A sum of squares for free fermions on an infinite stub chain

The c are fermion operators, and n = c†c. The number of particles is free. H is the sum of h over all shifts of the site numbers by multiples of 3. Enclose the ground-state energy per cell, e₀, for
  (a) h = 2n₂ − 2n₃ − (3c†₁c₂ + 3c†₁c₃ + c†₃c₄ + h.c.)
  (b) h = n₁ + n₂ + 2n₃ − (3c†₁c₂ + 3c†₁c₃ + c†₃c₄ + h.c.)

Bounds are rounded outwards (lower ones down, upper ones up). Percentages come from the rounded numbers as printed.

(a) The aim is to write the energy as a constant plus squares A†A, whose means cannot be negative. H is unchanged by complex conjugation and shifts. Average the ground state over the group that these generate, and write ≃ between operators that then have equal means. Then h ≃ 2n₂ − 2n₃ − 6c†₁c₂ − 6c†₁c₃ − 2c†₃c₄. Take
  A₁ = c₃ − 7c₄ + 8c₅ + 3c₆
    A₁†A₁ = n₃ + 49n₄ + 64n₅ + 9n₆ − (7c†₃c₄ − 8c†₃c₅ − 3c†₃c₆ + 56c†₄c₅ + 21c†₄c₆ − 24c†₅c₆ + h.c.) ≃ 49n₁ + 64n₂ + 10n₃ − 112c†₁c₂ − 42c†₁c₃ + 48c†₂c₃ − 14c†₃c₄ + 16c†₃c₅ + 6c†₃c₆
  A₂ = 2c₁ − 3c₃ + 3c₄ − 2c₆
    A₂†A₂ = 4n₁ + 9n₃ + 9n₄ + 4n₆ − (6c†₁c₃ − 6c†₁c₄ + 4c†₁c₆ + 9c†₃c₄ − 6c†₃c₆ + 6c†₄c₆ + h.c.) ≃ 13n₁ + 13n₃ − 24c†₁c₃ + 12c†₁c₄ − 8c†₁c₆ − 18c†₃c₄ + 12c†₃c₆
  A₃ = c†₃ + 4c†₄ + 2c†₅ + 4c†₆
    A₃†A₃ = 37 − n₃ − 16n₄ − 4n₅ − 16n₆ − (4c†₃c₄ + 2c†₃c₅ + 4c†₃c₆ + 8c†₄c₅ + 16c†₄c₆ + 8c†₅c₆ + h.c.) ≃ 37 − 16n₁ − 4n₂ − 17n₃ − 16c†₁c₂ − 32c†₁c₃ − 16c†₂c₃ − 8c†₃c₄ − 4c†₃c₅ − 8c†₃c₆
  A₄ = 2c†₁ + 4c†₃ + c†₄ − c†₆
    A₄†A₄ = 22 − 4n₁ − 16n₃ − n₄ − n₆ − (8c†₁c₃ + 2c†₁c₄ − 2c†₁c₆ + 4c†₃c₄ − 4c†₃c₆ − c†₄c₆ + h.c.) ≃ 22 − 5n₁ − 17n₃ − 14c†₁c₃ − 4c†₁c₄ + 4c†₁c₆ − 8c†₃c₄ + 8c†₃c₆
Let W = 3A₁†A₁ + A₂†A₂ + 9A₃†A₃ + 3A₄†A₄, and compare it with the energy term by term:
operator | coefficient in W | in 80h
c†₁c₂ | 3·(−112) + 9·(−16) = −480 | −480
c†₁c₃ | 3·(−42) − 24 + 9·(−32) + 3·(−14) = −480 | −480
c†₃c₄ | 3·(−14) − 18 + 9·(−8) + 3·(−8) = −156 | −160
n₂ | 3·64 + 9·(−4) = 156 | 160
n₃ | 3·10 + 13 + 9·(−17) + 3·(−17) = −161 | −160
c†₃c₅ | 3·16 + 9·(−4) = 12 | 0
c†₃c₆ | 3·6 + 12 + 9·(−8) + 3·8 = −18 | 0
n₁ | 3·49 + 13 + 9·(−16) + 3·(−5) = 1 | 0
c†₂c₃ | 3·48 + 9·(−16) = 0 | 0
c†₁c₄ | 12 + 3·(−4) = 0 | 0
c†₁c₆ | −8 + 3·4 = 4 | 0
1 | 9·37 + 3·22 = 399 | 0
So 80h ≃ W − 399 − n₁ + 4n₂ + n₃ − 4c†₁c₆ − 4c†₃c₄ − 12c†₃c₅ + 18c†₃c₆. As ⟨W⟩ ≥ 0 and products of n's have means in [0, 1] and the other terms in [−½, ½], e₀ ≥ (−399 − 1 − 2 − 2 − 6 − 9)/80 = −5.2375.

For an upper bound, take the state (unnormalized; a ket lists its sites' occupations, and its own creation operators stand in the order of those sites), repeated every three sites:
  |110⟩ − 2|101⟩ − 2|011⟩ on sites 1, 2 and 3, with ⟨c†₁c₂⟩ = 4/9, ⟨c†₁c₃⟩ = 2/9, ⟨n₂⟩ = 5/9, ⟨n₃⟩ = 8/9
The blocks are created one after another. Between two of them, hopping has mean 0, and densities are independent. This gives −6·(4/9) − 6·(2/9) = −4 from the hopping and 2·(5/9) − 2·(8/9) = −2/3 from the site terms. So ⟨h⟩ = −14/3 ≤ −4.6666.

Hence −5.2375 ≤ e₀ ≤ −4.6666, a gap of 14% of the energy that the trial state gains by hopping (4). A ring of 12 sites gives −4.920 (uncertified).

(b) Average as before. Then h ≃ n₁ + n₂ + 2n₃ − 6c†₁c₂ − 6c†₁c₃ − 2c†₃c₄. Take
  A₁ = c₁ + c₂ − 3c₃
    A₁†A₁ = n₁ + n₂ + 9n₃ + (c†₁c₂ − 3c†₁c₃ − 3c†₂c₃ + h.c.) ≃ n₁ + n₂ + 9n₃ + 2c†₁c₂ − 6c†₁c₃ − 6c†₂c₃
  A₂ = c₃ − 5c₄ + 4c₅ + 3c₆
    A₂†A₂ = n₃ + 25n₄ + 16n₅ + 9n₆ − (5c†₃c₄ − 4c†₃c₅ − 3c†₃c₆ + 20c†₄c₅ + 15c†₄c₆ − 12c†₅c₆ + h.c.) ≃ 25n₁ + 16n₂ + 10n₃ − 40c†₁c₂ − 30c†₁c₃ + 24c†₂c₃ − 10c†₃c₄ + 8c†₃c₅ + 6c†₃c₆
  A₃ = 3c†₃ + 10c†₄ + 7c†₅ + 6c†₆
    A₃†A₃ = 194 − 9n₃ − 100n₄ − 49n₅ − 36n₆ − (30c†₃c₄ + 21c†₃c₅ + 18c†₃c₆ + 70c†₄c₅ + 60c†₄c₆ + 42c†₅c₆ + h.c.) ≃ 194 − 100n₁ − 49n₂ − 45n₃ − 140c†₁c₂ − 120c†₁c₃ − 84c†₂c₃ − 60c†₃c₄ − 42c†₃c₅ − 36c†₃c₆
Let W = 10A₁†A₁ + 6A₂†A₂ + A₃†A₃:
operator | in W | in 60h
c†₁c₂ | 10·2 + 6·(−40) − 140 = −360 | −360
c†₁c₃ | 10·(−6) + 6·(−30) − 120 = −360 | −360
c†₃c₄ | 6·(−10) − 60 = −120 | −120
n₁ | 10 + 6·25 − 100 = 60 | 60
n₂ | 10 + 6·16 − 49 = 57 | 60
n₃ | 10·9 + 6·10 − 45 = 105 | 120
c†₂c₃ | 10·(−6) + 6·24 − 84 = 0 | 0
c†₃c₅ | 6·8 − 42 = 6 | 0
c†₃c₆ | 6·6 − 36 = 0 | 0
1 | 194 | 0
So 60h ≃ W − 194 + 3n₂ + 15n₃ − 6c†₃c₅. Thus e₀ ≥ (−194 − 3)/60 = −197/60 ≥ −3.2834.

For an upper bound, take the state, repeated every three sites:
  5|100⟩ + 4|010⟩ + 3|001⟩ on sites 1, 2 and 3, with ⟨c†₁c₂⟩ = 2/5, ⟨c†₁c₃⟩ = 3/10, ⟨n₁⟩ = 1/2, ⟨n₂⟩ = 8/25, ⟨n₃⟩ = 9/50
This gives −6·(2/5) − 6·(3/10) = −21/5 from the hopping and 1/2 + 8/25 + 2·(9/50) = 59/50 from the site terms. So ⟨h⟩ = −3.02.

Hence −3.2834 ≤ e₀ ≤ −3.02, a gap of 6.3% of the energy that the trial state gains by hopping (4.2). A ring of 12 sites gives −3.112.